The best order of 7 unequal ions on a ring

7 classical particles move on a circle of radius 1: 2 of kind A (charge q = 2), 1 of kind B (charge q = 3), 2 of kind C (charge q = 4) and 2 of kind D (charge q = 9). A pair at chord distance r adds qq′/r. Find the order in the ground state, and enclose its energy E₀.

Bounds, including the cost of other orders, are rounded outwards (lower ones down, upper ones up), and the closest rival's energy down and its slack up. Percentages come from the printed bounds.

Clusters first. Each pair is best off diametrically opposite, which gives AA 1 × 2, AB 2 × 3, AC 4 × 4, AD 4 × 9, BC 2 × 6, BD 2 × 13.5, CC 1 × 8, CD 4 × 18, DD 1 × 40.5. So E₀ ≥ 219.5. The sum of a triple's three such pair energies has the minimum (certified as below) AAB 9.206 (×1), AAC 11.437 (×2), AAD 22.265 (×2), ABC 14.893 (×4), ABD 28.524 (×4), ACC 18.276 (×2), ACD 34.671 (×8), ADD 64.564 (×2), BCC 23.051 (×1), BCD 42.503 (×4), BDD 75.937 (×1), CCD 50.162 (×2), CDD 87.046 (×2). Each pair lies in 5 triples, and dividing the total by 5 gives E₀ ≥ 247.34. The 35 clusters of 4, divided by 10, give 269.46. The 21 clusters of 5, divided by 10, give 288.36.

In a fixed cyclic order a pair's angle θ stays between 0 and 2π, and with r = 2 sin(θ/2) its energy has a second derivative of at least (1/8)qq′. Under shifts δ with Σqδ = 0, the pairs' Taylor terms ½ × (1/8)qq′(δ − δ′)² add up to (33/16)Σqδ², as Σq = 33. So trial angles with net torques G (per radian) bound their whole order by E ≥ E_trial − Σ (4/33)G²/q. Take ACBDACD at 0, 39.5, 83.82, 144.29, 199.26, 239.55, 305.41 degrees. For each later particle, a row gives the distance, the pair energy and the torque on that particle, each calculated from the angles.
A₁ | 0.6758, 11.8372362, 16.4847 | 1.3359, 4.4912704, 2.5019 | 1.9037, 9.4554153, 1.5229 | 1.9718, 2.0285856, −0.1721 | 1.736, 4.6083893, −1.3183 | 0.9171, 19.6261435, −19.0165
C₂ | 0.7544, 15.9069205, 19.5283 | 1.5845, 22.7204911, 8.7501 | 1.9689, 4.0632159, 0.3626 | 1.9695, 8.1240387, −0.7181 | 1.4638, 24.5938894, −11.449
B₃ | 1.0071, 26.8097682, 22.9996 | 1.6909, 3.5484133, 1.1207 | 1.9553, 6.1371342, 0.6598 | 1.8697, 14.4407165, −2.742
D₄ | 0.923, 19.5009331, 18.7425 | 1.4776, 24.3635594, 11.1118 | 1.9729, 41.0559843, 3.4131
A₅ | 0.6888, 11.6144979, 15.8305 | 1.5988, 11.2581256, 4.2303
C₆ | 1.0872, 33.1117301, 25.5621
particle | G | slack
A₁ | −0.0026 | 4.1×10⁻⁷
C₂ | 0.0108 | 3.5×10⁻⁶
B₃ | −0.0079 | 2.5×10⁻⁶
D₄ | 0.0052 | 3.6×10⁻⁷
A₅ | −0.0071 | 3.1×10⁻⁶
C₆ | 0.0036 | 3.9×10⁻⁷
D₇ | −0.002 | 5.4×10⁻⁸
The rows' pair energies sum to 52.0470403 + 75.4085556 + 50.9360322 + 84.9204768 + 22.8726235 + 33.1117301. The minimum for ACBDACD is therefore in [319.296448, 319.296459].

trial for ACBDACD | lower | upper | gap/E₀
equal spacing | 271 | 325 | 17%
equilibrium rounded to 5° | 319.19 | 319.32 | 0.041%
equilibrium rounded to 1° | 319.15 | 319.32 | 0.053%
equilibrium rounded to 0.1° | 319.29617 | 319.29652 | 0.00011%
Measured from the final upper bound, the cluster bounds leave 31%, 23%, 16% and 9.7%.

The closest rival, ACADBCD, taken at 0, 39.48, 78.94, 133.47, 194.29, 239.51, 305.41, has the torques 0.0048, −0.0101, 0.0008, 0.011, −0.0088, 0.0047, −0.0024, so it can't go below its energy less its slack, 319.296631 − 0.000011 = 319.29662. Certifying all 48 orders (up to rotation and reflection) at their equilibria, in interval arithmetic, took 0.1 s. The table has the lowest 14 and the highest two.
rank | order | spacings, each to the nearest degree | E, at least
1 | ACBDACD | 40, 44, 60, 55, 40, 66, 55 | 319.2964577
2 | ACADBCD | 39, 39, 55, 61, 45, 66, 55 | 319.296630
3 | ACBDCAD | 39, 44, 61, 66, 40, 55, 54 | 319.29879
4 | ABDACCD | 36, 61, 55, 40, 49, 66, 55 | 319.3202
5 | ABDCCAD | 36, 61, 66, 49, 40, 55, 55 | 319.3228
6 | ACCBDAD | 39, 48, 44, 61, 57, 57, 55 | 319.3330
7 | AADBCCD | 32, 54, 60, 44, 49, 66, 55 | 319.3620
8 | ACCADBD | 39, 48, 39, 55, 62, 62, 55 | 319.3732
9 | ABCDACD | 35, 44, 65, 55, 40, 66, 54 | 319.466
10 | ABCDCAD | 35, 44, 66, 66, 40, 55, 54 | 319.472
11 | AADCBCD | 32, 55, 66, 44, 44, 66, 55 | 319.484
12 | ACBCDAD | 39, 43, 44, 66, 57, 57, 54 | 319.488
13 | ABCCDAD | 35, 43, 48, 66, 57, 57, 54 | 319.536
14 | ABADCCD | 35, 35, 54, 66, 50, 66, 54 | 319.538
47 | ABACDDC | 33, 33, 38, 65, 86, 65, 38 | 321.14
48 | AABCDDC | 29, 33, 43, 66, 86, 65, 38 | 321.25
The first equilibrium's energy is at most 319.2964578. So 319.2964577 ≤ E₀ ≤ 319.2964578, and the ground state is ACBDACD. Any inequivalent order costs at least 0.00017 more, about 5.3×10⁻⁵% of E₀.